Barta bounds for the 1sσ level of NeF¹⁸⁺ at R = 0.2

An electron in ℝ³ has H = −½Δ − 10/r_A − 9/r_B in atomic units, with A and B fixed 0.2 apart. With ξ = (r_A+r_B)/0.2 and η = (r_B−r_A)/0.2, 1sσ is f(ξ)g(η), where f has no node and g has no node. We enclose its energy E without any integral.

Bounds are rounded outwards (lower ones down, upper ones up). Gaps come from the printed bounds.

The atomic ψ = exp(−10r_A) has Hψ/ψ = −50 − 9/r_B, which has no floor. With both cusps, exp(−10r_A − 9r_B) has Hψ/ψ = −181/2 − 90cos θ, where AB subtends θ at the electron, so −361/2 ≤ E ≤ −1/2.

For E = −50p², 2r_Ar_B(H−E) acts on fg as the sum of
X = −(ξ²−1)∂² − 2ξ∂ + p²(ξ²−1) − 3.8ξ and Y = −(1−η²)∂² + 2η∂ + p²(1−η²) − 0.2η.
X's lowest eigenvalue α and Y's lowest β grow with p and cancel at 1sσ, so α + β ≥ 0 at some p proves E ≥ −50p². By Barta's inequality they lie within the ranges of Xf/f and Yg/g for positive trial functions.

From below, take p = 1.432, t = (ξ−1)/(ξ+1) in [0,1), and f = (ξ+1)^(0.327) e^(−1.432ξ)h(t). Then Xf/f has the term (2.864×1.327 − 3.8)ξ ≥ 0.000528, and the rest is −1.2635 − 0.1069t − [t(1−t)²h″ + (1 − 7.074t + 0.346t²)h′]/h. Put h = exp(∫v dt) with v = 0.015 + 0.001t. That makes the rest
−1.2785 − 0.0030t + 0.0043t² − 0.0015t³ − (3×10⁻⁵)t⁴ − (1×10⁻⁶)t⁵,
whose turning and end values are −1.2785 at t = 0, −1.2792 at 0.47 and −1.2788 at 1. Adding the ξ term's 0.000528, α ≥ −1.279.
Put g = exp(∫v dη) with v = 0.147 + 0.734η − 0.047η² − 0.092η³. Then Yg/g = 2.0506 − 0.2η − 2.0506η² − (1−η²)(0.7556 + 0.1218η + 0.2489η² − 0.0960η³ − 0.1328η⁴ + 0.0086η⁵ + 0.0085η⁶) + 2η(0.147 + 0.734η − 0.047η² − 0.092η³)
= 1.2950 − 0.0278η − 0.0760η² + 0.1238η³ + 0.1978η⁴ − 0.1047η⁵ − 0.1413η⁶ + 0.0086η⁷ + 0.0085η⁸,
whose turning and end values are 1.2840 at η = −1, 1.2845 at −0.95, 1.2829 at −0.74, 1.2972 at −0.15, 1.2831 at 0.40, 1.3012 at 0.84 and 1.2840 at 1. So β ≥ 1.282, α + β ≥ 0.003, and E ≥ −50(1.432)² ≥ −102.54. Here and below, coefficients are shown rounded, but each step and value uses the exact ones.

From above, take p = 1.427, and f = (ξ+1)^(0.331) e^(−1.427ξ)h(t). Then Xf/f has the term (2.854×1.331 − 3.8)ξ ≤ −0.001326, and the rest is −1.2757 − 0.1096t − [t(1−t)²h″ + (1 − 7.046t + 0.338t²)h′]/h. Put h = exp(∫v dt) with v = 0.016 + 0.001t. That makes the rest
−1.2917 + 0.0009t + 0.0041t² − 0.0015t³ − (3×10⁻⁵)t⁴ − (1×10⁻⁶)t⁵,
which runs from −1.2917 at t = 0 to −1.2882 at 1. Adding the ξ term's −0.001326, α ≤ −1.289.
Put g = exp(∫v dη) with v = 0.14 + 0.732η − 0.049η² − 0.098η³. Then Yg/g = 2.0363 − 0.2η − 2.0363η² − (1−η²)(0.7516 + 0.1070η + 0.2281η² − 0.0992η³ − 0.1411η⁴ + 0.0096η⁵ + 0.0096η⁶) + 2η(0.14 + 0.732η − 0.049η² − 0.098η³)
= 1.2847 − 0.0270η − 0.0488η² + 0.1081η³ + 0.1732η⁴ − 0.1088η⁵ − 0.1507η⁶ + 0.0096η⁷ + 0.0096η⁸,
whose turning and end values are 1.2860 at η = −1, 1.2880 at −0.91, 1.2837 at −0.60, 1.2876 at −0.20, 1.2757 at 0.37, 1.2871 at 0.77 and 1.2500 at 1. So β ≤ 1.288, α + β ≤ −0.001, and E ≤ −50(1.427)² ≤ −101.81.

At p = 1.432, α's floor −1.279 becomes −1.37 without the coefficient 0.015 and −1.285 without the coefficient 0.001. At p = 1.432, β's floor 1.282 becomes 0.99 without the coefficient 0.147, −0.19 without the coefficient 0.734, 1.19 without the coefficient −0.047 and 1.233 without the coefficient −0.092. Without (ξ+1)^(0.327), Xf/f would fall like −0.936ξ and give no bound.

Tuning p and the polynomials in the two exponents, of the listed degrees in t and η, gives these bounds on E. It starts from a fit to the finite-difference results below. The slack is how far the floors lie under α and β at the true p.
degrees | lower | upper | gap/(−E) | slack under α, β | time
0, 0 | −197 | −83 | 112% | 0.09, 1 | 2 ms
0, 1 | −181 | −88 | 91% | 0.09, 1 | 30 ms
1, 2 | −104.2 | −99.9 | 4.2% | 0.0006, 0.06 | 60 ms
1, 3 | −103.6 | −100.5 | 3.0% | 0.0006, 0.05 | 70 ms
2, 4 | −102.38 | −101.98 | 0.39% | 1×10⁻⁵, 0.007 | 80 ms
3, 6 | −102.176 | −102.141 | 0.034% | <10⁻⁶, 0.0005 | 70 ms
4, 8 | −102.1609 | −102.1581 | 0.0027% | <10⁻⁶, 5×10⁻⁵ | 80 ms

Finite differences, uncertified, give E ≈ −102.159 and α = −β ≈ −1.286. At degree 4, the best Yg/g touches its floor at −0.73 (weight 0.32), 0.40 (weight 0.52) and 1.00 (weight 0.16), the weights being the Lagrange multipliers of the search for the highest floor. As a distribution these have ⟨η⟩ = 0.13 and ⟨η²⟩ = 0.41, against the true 0.11 and 0.40.